A lower bound worked in full for LiPH with P–H at 2.4 Å, (3e, 3o)

The model geometry is Cs, with these bond lengths in Å: Li–P 2.34; P–H 1.44. Angle: H–P–Li 91°. From there P–H is set to 2.4 Å, the pieces moving rigidly. H is the Coulomb Hamiltonian of 3 electrons in the 3 natural orbitals of a ²A″ CASSCF/cc-pVDZ solution, with 8 inner orbitals (7 a′, 1 a″) kept full.

Orbitals (Cs labels; main atomic weights):
1 (a′): σ(P–H); H 1s 53%, P 3p 44%
2 (a″): P 3pπ
3 (a′): σ*(P–H); P 3p 52%, H 1s 45%

With E_pq = Σ_σ a†_pσ a_qσ, and leaving out the constant energy of the nuclei and inner orbitals, H = Σ h_pq E_pq + ½ Σ (pq|rs)(E_pq E_rs − δ_qr E_ps). The integrals below, rounded to whole millihartrees (mEh), define this finite model, whose lower bounds say nothing about the continuum. Those not related to them by permutation symmetry are zero.
h₁₁ = −948, h₂₂ = −832, h₃₃ = −800, h₁₃ = −13
(11|11) = 383, (22|22) = 394, (33|33) = 392, (11|22) = 266, (11|33) = 379, (22|33) = 289
(12|12) = 10, (13|13) = 145, (23|23) = 13
(11|13) = 73, (12|23) = −10, (13|22) = −75, (13|33) = 57

Enclose its lowest doublet energy E by a trial state and a certificate short enough to check.

Energy bounds are rounded outwards (lower ones down, upper ones up), and floors on eigenvalues and the certificate's constant are rounded down. Gaps come from the printed energies.

The determinant Φ with occupations |210⟩ has E₀ = 2h₁₁ + h₂₂ + (11|11) + 2(11|22) − (12|12) = −1823. These orthogonal functions have its spin:
E₃₁²Φ/2, with coupling to Φ (13|13) = 145, lies −2h₁₁ + 2h₃₃ − (11|11) + (33|33) − 2(11|22) + 2(22|33) + (12|12) − (23|23) = 348 above it
E₃₂E₂₁Φ, with squared norm 2 and coupling to Φ h₁₃ + (11|13) + (12|23) + (13|22) = −25
On Φ and these, H − E₀ has the lower triangle [0; 145, 348; −25, −11, 225]. The coefficients 1, −0.36, 0.06 give E ≤ −1823 − 61.014/1.1368 ≤ −1876.67. Full CI, which is numerically exact, gives E ≤ −1877.998, so the correlation energy E₀ − E is 54.998 mEh.

On 3 electrons, H is a sum over pairs of K = (h + h′)/2 + v, where h and h′ act on the pair's two electrons and v is their repulsion. A doublet has on average 1.5 singlet and 1.5 triplet pairs. Each costs at least K's lowest eigenvalue for its spin (the D condition). The normalized pair 11 has 2×(−948)/2 + 383 = −565.0, and 12 has (−948 − 832)/2 + 266 ± 10. Here are K's blocks, as rounded lower triangles, each with a floor on its eigenvalues that was proved by exact elimination.
Singlet 11, 13, 22, 33: [−565.0; 94.0, −350.0; 10.0, −14.1, −438.0; 145.0, 71.4, 13.0, −408.0] ≥ −658.7
Singlet 12, 23: [−614.0; −91.5, −514.0] ≥ −668.3
Triplet 12, 23: [−634.0; 71.5, −540.0] ≥ −672.6
Triplet 13: −640.0
So E ≥ −1.5×668.3 − 1.5×672.6 ≥ −2011.4, a gap of 243% of the correlation energy.

Holes give the Q condition. The full shell has the Fock elements F₁₁ = −948 + 383 + 2×266 − 10 + 2×379 − 145 = 570, F₂₂ = −832 + 394 + 2×266 − 10 + 2×289 − 13 = 649, F₃₃ = −800 + 392 + 2×379 − 145 + 2×289 − 13 = 770 and F₁₃ = −23, and the energy tr(h + F) = −591. Its 3 holes have −F for h and the same repulsion, and form 1.5 singlet and 1.5 triplet pairs.
Singlet 11, 13, 22, 33: [−187.0; 119.5, −146.0; 10.0, −14.1, −255.0; 145.0, 96.9, 13.0, −378.0] ≥ −459.9
Singlet 12, 23: [−333.5; −73.5, −407.5] ≥ −452.8
Triplet 12, 23: [−353.5; 53.5, −433.5] ≥ −460.4
Triplet 13: −436.0
So E ≥ −591 − 1.5×459.9 − 1.5×460.4 ≥ −1971.5, a gap of 170%.

Subtracting squares first does better. Let γ_pq = ⟨E_pq⟩ and Γ_pq,rs = Σ_στ ⟨a†_pσ a†_qτ a_sτ a_rσ⟩ = Γ_qp,sr = Γ_rs,pq in a real state, so that ⟨H⟩ = Σ h_pq γ_pq + ½ Σ (pr|qs) Γ_pq,rs. ‖B‖² is ⟨B†B⟩ summed over any spin components, P†_pq = a†_p↑a†_q↓ + a†_q↑a†_p↓ (one term if p = q), and σ_pq = a†_p σ a_q with Pauli's matrices.
s₁ = ‖P†₁₃ + 0.99P†₁₁ + 0.37P†₃₃‖² = 3.117 − 1.9801γ₁₁ − 1.1369γ₃₃ − 2.72γ₁₃ + 0.49005Γ₁₁,₁₁ + Γ₁₃,₁₃ + Γ₁₃,₃₁ + 0.06845Γ₃₃,₃₃ + 1.98Γ₁₁,₁₃ + 0.3663Γ₁₁,₃₃ + 0.74Γ₁₃,₃₃
s₂ = ‖−0.99E₂₂ + 0.84E₁₃ + 0.32E₃₁ + 1‖² = 1 + 0.1024γ₁₁ − 0.9999γ₂₂ + 0.7056γ₃₃ + 2.32γ₁₃ + 0.808Γ₁₃,₃₁ + 0.9801Γ₂₂,₂₂ + 0.5376Γ₁₁,₃₃ − 2.2968Γ₁₂,₃₂
s₃ = ‖σ₁₃ − 0.34σ₃₁ + 0.16σ₂₂‖² = 0.3468γ₁₁ + 0.0768γ₂₂ + 3γ₃₃ − 2.2312Γ₁₃,₁₃ − 1.1156Γ₁₃,₃₁ − 0.0768Γ₂₂,₂₂ + 2.04Γ₁₁,₃₃ − 0.4224Γ₁₂,₂₃ − 0.2112Γ₁₂,₃₂

In ⟨H⟩ − 49.4s₁ − 73.8s₂ − 38.4s₃, these coefficients change:
constant: −3.117×49.4 − 73.8 ≥ −227.78
γ₁₁: −948 + 1.9801×49.4 − 0.1024×73.8 − 0.3468×38.4 ≈ −871.06
γ₂₂: −832 + 0.9999×73.8 − 0.0768×38.4 ≈ −761.16
γ₃₃: −800 + 1.1369×49.4 − 0.7056×73.8 − 3×38.4 ≈ −911.11
γ₁₃: −26 + 2.72×49.4 − 2.32×73.8 ≈ −62.85
Γ₁₁,₁₁: 191.5 − 0.49005×49.4 ≈ 167.29
Γ₁₃,₁₃: 379 − 49.4 + 2.2312×38.4 ≈ 415.28
Γ₁₃,₃₁: 145 − 49.4 − 0.808×73.8 + 1.1156×38.4 ≈ 78.81
Γ₂₂,₂₂: 197 − 0.9801×73.8 + 0.0768×38.4 ≈ 127.62
Γ₃₃,₃₃: 196 − 0.06845×49.4 ≈ 192.62
Γ₁₁,₁₃: 146 − 1.98×49.4 ≈ 48.19
Γ₁₁,₃₃: 145 − 0.3663×49.4 − 0.5376×73.8 − 2.04×38.4 ≈ 8.89
Γ₁₂,₂₃: −20 + 0.4224×38.4 ≈ −3.78
Γ₁₂,₃₂: −150 + 2.2968×73.8 + 0.2112×38.4 ≈ 27.61
Γ₁₃,₃₃: 114 − 0.74×49.4 ≈ 77.44
Sharing each, unrounded, among its equal moments gives new integrals, and a new K.
Singlet 11, 13, 22, 33: [−536.47; 11.85, −397.00; 10.00, −14.14, −505.92; 8.89, 32.54, 13.00, −525.87] ≥ −541.92
Singlet 12, 23: [−540.11; −3.79, −534.13] ≥ −541.95
Triplet 12, 23: [−560.11; 0.02, −560.13] ≥ −560.15
Triplet 13: at least −554.62
So E ≥ −227.78 − 1.5×541.95 − 1.5×560.15 = −1880.93, a gap of 5.3%, and with the short trial state −1880.93 ≤ E ≤ −1876.67.

What each square buys, with the weights optimized afresh each time:
square | E ≥ with those up to it | E ≥ with all but it
s₁ | −1896.2 | −1936.5
s₂ | −1896.1 | −1896.1
s₃ | −1880.9 | −1896.1

A semidefinite program over all squares of aa, a†a† and a†a (DQG) certifies −1879.762 (a gap of 3.2%, in 0.02 s). Adding T1 and T2′, the sums of two squares of cubic operators whose three-electron terms cancel, gives −1877.999 (exact but for rounding).